Sturmian bounds for HeH₅⁶⁺ as a piece of the simple cubic lattice

Nuclei 1–6, of charges 1, 1, 1, 2, 1, 1, are fixed at (0,0,1), (0,1,1), (1,1,0), (1,1,1), (2,0,1) and (2,1,1), in units of 2. An electron in ℝ³, at distances r₁, …, r₆ from them, has H = −½Δ − 1/r₁ − 1/r₂ − 1/r₃ − 2/r₄ − 1/r₅ − 1/r₆ in atomic units. We enclose its ground energy E.

Bounds are rounded outwards (lower ones down, upper ones up), and the ratios Mv/v up for E's lower bound and down for its upper one. Gaps and percentages of −E come from the printed bounds.

The point group Cs makes the sites within {1,5} and {2,6} equivalent. The table gives the distances Rᵢⱼ, the potential of the other charges Zⱼ, and ⟨H⟩ (rounded up) in each nucleus's own 1s orbital. Distances, overlaps and matrices are shown rounded, but used unrounded.
site | to 1 | to 2 | to 3 | to 4 | to 5 | to 6 | Σ Zⱼ/Rᵢⱼ | 1s energy
1 | 0 | 2 | 3.46 | 2.83 | 4 | 4.47 | 1.97 | −2.43
2 | 2 | 0 | 2.83 | 2 | 4.47 | 4 | 2.33 | −2.73
3 | 3.46 | 2.83 | 0 | 2 | 3.46 | 2.83 | 2.28 | −2.71
4 | 2.83 | 2 | 2 | 0 | 2.83 | 2 | 2.21 | −4.20
Site 4 gives E ≤ −4.20, and merging all 7 units of charge gives E ≥ −24.5.

In the inner product of −½Δ + k²/2, k/rᵢ = Σₙ Pᵢₙ/n, where Pᵢₙ projects on the n² Sturmians of shell n about site i (hydrogen orbitals, all with exponent k). So H ≥ −k²/2 exactly when K = Σ ZᵢPᵢₙ/n is at most k (Birman–Schwinger). Past shell N, replacing 1/n by 1/(N+1) raises K and gives a lower bound on E, while replacing it by 0 gives an upper bound. As Σₙ Pᵢₙ = 1, either leaves a finite matrix.

For N = 1, K ≤ 3.5 + ½Σ ZᵢPᵢ₁, and that sum's nonzero eigenvalues are those of Mᵢⱼ = S(Rᵢⱼ)Zⱼ, with the overlap S(R) = (1+kR)e^(−kR). For a positive v, the top one lies between the least and greatest (Mv)ᵢ/vᵢ (Collatz–Wielandt). At k = 4.6, S(2) = 0.0010 and the rest are under 0.0005. With v = 1 the greatest ratio is 2.004. So K ≤ 3.5 + 2.004/2 ≤ 4.6, and E ≥ −10.58.
For the upper bound, K ≥ Σ ZᵢPᵢ₁. At k = 2, S(2) = 0.092, S(2.83) = 0.023, S(3.46) = 0.0078, S(4) = 0.0030 and S(4.47) = 0.0013. Here are M, with its columns summed over equivalent sites, and a v:
M | 1,5 | 2,6 | 3 | 4 | v | Mv/v
1 | 1.003 | 0.093 | 0.008 | 0.047 | 0 | –
2 | 0.093 | 1.003 | 0.023 | 0.183 | 1 | 2.125
3 | 0.016 | 0.047 | 1 | 0.183 | 1 | 2.145
4 | 0.047 | 0.183 | 0.092 | 2 | 6 | 2.045
So K reaches 2.045 ≥ 2, and E ≤ −2.

More shells, with k tuned, give these bounds in interval arithmetic. Only functions invariant under Cs are needed, as the ground state is positive.
N | functions | tail 7/(N+1) | lower | upper | gap/(−E) | time
1 | 4 | 7/2 | −10.2 | −2.0 | 196% | 20 ms
2 | 18 | 7/3 | −6.73 | −2.44 | 103% | 20 ms
3 | 48 | 7/4 | −5.34 | −3.00 | 56% | 20 ms
4 | 100 | 7/5 | −4.73 | −3.50 | 29% | 30 ms
6 | 294 | 1 | −4.37 | −4.01 | 8.6% | 70 ms
8 | 648 | 7/9 | −4.29 | −4.13 | 3.8% | 0.3 s
11 | 1584 | 7/12 | −4.251 | −4.182 | 1.6% | 2.5 s
From N = 6 to 11 the gap falls like N^−2.7. At N = 11 the printed upper bound still doesn't beat site 4's single orbital, −4.20. An uncertified Ritz calculation in 303 Gaussians gives −4.223.

A cut only misprices the weight beyond it. Here, uncertified, are the N = 11 trial state's weights ⟨Pᵢₙ⟩ in percent, the Gaussians' ⟨1/rᵢ⟩ = −∂E/∂Zᵢ, and the same derivative of the N = 2 lower bound.
site | n=1 | 2 | 3 | 4 | 5 | 6 | 7 | n>7 | ⟨1/rᵢ⟩ | at N=2
1 | <0.1 | 0.5 | 3.2 | 12.6 | 25.5 | 24.0 | 10.9 | 23.3 | 0.358 | 1.22
2 | 0.8 | 4.8 | 18.2 | 32.0 | 22.0 | 7.6 | 4.1 | 10.5 | 0.505 | 1.22
3 | 0.9 | 5.4 | 20.2 | 33.1 | 19.6 | 6.1 | 4.3 | 10.4 | 0.518 | 1.22
4 | 83.2 | 15.1 | 1.4 | 0.2 | 0.1 | <0.1 | <0.1 | <0.1 | 1.97 | 3.66
So ⟨−½Δ⟩ ≈ −4.223 + 2×0.358 + 2×0.505 + 0.518 + 2×1.97 ≈ 2.0. Cutting only some sites from 8 shells to 2 drops the lower bound from −4.288 to −5.166 for {1,5} (21% of −E), −4.920 for {2,6} (15%), −4.563 for {3} (6.6%) and −4.290 for {4} (0.048%).

Multiplying every length by t, at N = 8, with the nuclear repulsion U ≥ 7.645/t:
t | E | gap/(−E) | E + U at least
0.25 | [−9.866, −9.850] | 0.16% | 20.7
0.5 | [−6.418, −6.380] | 0.60% | 8.87
0.75 | [−5.007, −4.923] | 1.7% | 5.18
1 | [−4.29, −4.13] | 3.9% | 3.35
1.25 | [−3.89, −3.62] | 7.5% | 2.22
1.5 | [−3.64, −3.26] | 12% | 1.45
2 | [−3.40, −2.75] | 24% | 0.422
E rises with t (Lieb–Simon), so each row's lower bound holds out to the next, starting from −24.5 at t = 0. That keeps E + U above He⁺'s −2 for all t ≤ 2.